Envelope bounds from Coulomb and oscillator tangents

(a) A particle in three dimensions has H = −∇² + V with V = r/2 + 2 ln(r + 4) (ħ²/2m = 1). E(n, ℓ) is the level with n radial nodes and angular momentum ℓ. Enclose E(0, 0), E(1, 5) and E(2, 1).
(b) As in (a), with V = 2r + 2 ln(r + 4).
(c) As in (a), with V = 8r + 2 ln(r + 4).

Bounds are rounded outwards (lower ones down, upper ones up). Percentage gaps come from the rounded numbers as printed.

(a) Here V′ = 1/2 + 2/(r + 4), and
  (r²V′)′ = 2r(r + 8)/(r + 4)² + r ≥ 0
  (V′/r)′ = −4(r + 2)/(r²(r + 4)²) − 1/(2r²) ≤ 0
So V is convex in −1/r and concave in r². It lies above each tangent A − Z/r, with levels A − Z²/(2n + 2ℓ + 2)², and below each tangent B + ω²r², with levels B + ω(4n + 2ℓ + 3).

E(0, 0). The best Coulomb contact solves r³V′ = 2, near r = 1.32. At r = 4/3, Z = r²V′ = 14/9 and A = V + rV′ = 11/6 + 2 ln(16/3), so E ≥ 11/6 + 2 ln(16/3) − (7/9)² > 4.57. For the oscillator r³V′ = 9/2 near 1.74. At r = 5/3, ω² = V′/(2r) = 87/340 and B = V − rV′/2 = 25/204 + 2 ln(17/3), so E ≤ 25/204 + 2 ln(17/3) + 3√(87/340) < 5.11.

E(1, 5). The best Coulomb contact solves r³V′ = 98, near r = 5.15. At r = 5, Z = r²V′ = 325/18 and A = V + rV′ = 55/9 + 2 ln 9, so E ≥ 55/9 + 2 ln 9 − (325/252)² > 8.84. For the oscillator r³V′ = 289/2 near 5.90. At r = 6, ω² = V′/(2r) = 7/120 and B = V − rV′/2 = 9/10 + 2 ln 10, so E ≤ 9/10 + 2 ln 10 + 17√(7/120) < 9.62.

E(2, 1). The best Coulomb contact solves r³V′ = 32, near r = 3.47. At r = 7/2, Z = r²V′ = 1127/120 and A = V + rV′ = 133/30 + 2 ln(15/2), so E ≥ 133/30 + 2 ln(15/2) − (1127/960)² > 7.08. For the oscillator r³V′ = 169/2 near 4.88. At r = 5, ω² = V′/(2r) = 13/180 and B = V − rV′/2 = 25/36 + 2 ln 9, so E ≤ 25/36 + 2 ln 9 + 13√(13/180) < 8.59.

The bounds, and their gap as a share of the state's kinetic energy, are
level | lower | upper | numerical (uncertified) | kinetic energy (uncertified) | gap
E(0, 0) | 4.57 | 5.11 | 4.967 | 0.694 | 78%
E(1, 5) | 8.84 | 9.62 | 9.389 | 2.01 | 39%
E(2, 1) | 7.08 | 8.59 | 8.218 | 1.66 | 91%

(b) Here V′ = 2 + 2/(r + 4), and
  (r²V′)′ = 2r(r + 8)/(r + 4)² + 4r ≥ 0
  (V′/r)′ = −4(r + 2)/(r²(r + 4)²) − 2/r² ≤ 0
So V is convex in −1/r and concave in r².

E(0, 0). The best Coulomb contact solves r³V′ = 2, near r = 0.940. At r = 1, Z = r²V′ = 12/5 and A = V + rV′ = 22/5 + 2 ln 5, so E ≥ 22/5 + 2 ln 5 − (6/5)² = 74/25 + 2 ln 5 > 6.17. For the oscillator r³V′ = 9/2 near 1.24. At r = 4/3, ω² = V′/(2r) = 57/64 and B = V − rV′/2 = 13/12 + 2 ln(16/3), so E ≤ 13/12 + 2 ln(16/3) + 3√(57/64) < 7.27.

E(1, 5). The best Coulomb contact solves r³V′ = 98, near r = 3.51. At r = 7/2, Z = r²V′ = 833/30 and A = V + rV′ = 224/15 + 2 ln(15/2), so E ≥ 224/15 + 2 ln(15/2) − (119/60)² > 15.02. For the oscillator r³V′ = 289/2 near 4.00. At r = 4, ω² = V′/(2r) = 9/32 and B = V − rV′/2 = 7/2 + 2 ln 8, so E ≤ 7/2 + 2 ln 8 + 17√(9/32) < 16.68.

E(2, 1). The best Coulomb contact solves r³V′ = 32, near r = 2.40. At r = 5/2, Z = r²V′ = 375/26 and A = V + rV′ = 140/13 + 2 ln(13/2), so E ≥ 140/13 + 2 ln(13/2) − (375/208)² > 11.26. For the oscillator r³V′ = 169/2 near 3.34. At r = 3, ω² = V′/(2r) = 8/21 and B = V − rV′/2 = 18/7 + 2 ln 7, so E ≤ 18/7 + 2 ln 7 + 13√(8/21) < 14.49.

The bounds, and their gap as a share of the state's kinetic energy, are
level | lower | upper | numerical (uncertified) | kinetic energy (uncertified) | gap
E(0, 0) | 6.17 | 7.27 | 6.999 | 1.39 | 79%
E(1, 5) | 15.02 | 16.68 | 16.247 | 4.37 | 38%
E(2, 1) | 11.26 | 14.49 | 13.766 | 3.57 | 90%

(c) Here V′ = 8 + 2/(r + 4), and
  (r²V′)′ = 2r(r + 8)/(r + 4)² + 16r ≥ 0
  (V′/r)′ = −4(r + 2)/(r²(r + 4)²) − 8/r² ≤ 0
So V is convex in −1/r and concave in r².

E(0, 0). The best Coulomb contact solves r³V′ = 2, near r = 0.619. At r = 2/3, Z = r²V′ = 236/63 and A = V + rV′ = 230/21 + 2 ln(14/3), so E ≥ 230/21 + 2 ln(14/3) − (118/63)² > 10.5. For the oscillator r³V′ = 9/2 near 0.812. At r = 3/4, ω² = V′/(2r) = 320/57 and B = V − rV′/2 = 54/19 + 2 ln(19/4), so E ≤ 54/19 + 2 ln(19/4) + 3√(320/57) < 13.1.

E(1, 5). The best Coulomb contact solves r³V′ = 98, near r = 2.28. At r = 7/3, Z = r²V′ = 7742/171 and A = V + rV′ = 2170/57 + 2 ln(19/3), so E ≥ 2170/57 + 2 ln(19/3) − (553/171)² > 31.3. For the oscillator r³V′ = 289/2 near 2.59. At r = 5/2, ω² = V′/(2r) = 108/65 and B = V − rV′/2 = 125/13 + 2 ln(13/2), so E ≤ 125/13 + 2 ln(13/2) + 17√(108/65) < 35.3.

E(2, 1). The best Coulomb contact solves r³V′ = 32, near r = 1.56. At r = 3/2, Z = r²V′ = 207/11 and A = V + rV′ = 270/11 + 2 ln(11/2), so E ≥ 270/11 + 2 ln(11/2) − (207/88)² > 22.4. For the oscillator r³V′ = 169/2 near 2.17. At r = 2, ω² = V′/(2r) = 25/12 and B = V − rV′/2 = 23/3 + 2 ln 6, so E ≤ 23/3 + 2 ln 6 + 13√(25/12) < 30.1.

The bounds, and their gap as a share of the state's kinetic energy, are
level | lower | upper | numerical (uncertified) | kinetic energy (uncertified) | gap
E(0, 0) | 10.5 | 13.1 | 12.47 | 3.22 | 81%
E(1, 5) | 31.3 | 35.3 | 34.29 | 10.4 | 38%
E(2, 1) | 22.4 | 30.1 | 28.41 | 8.49 | 91%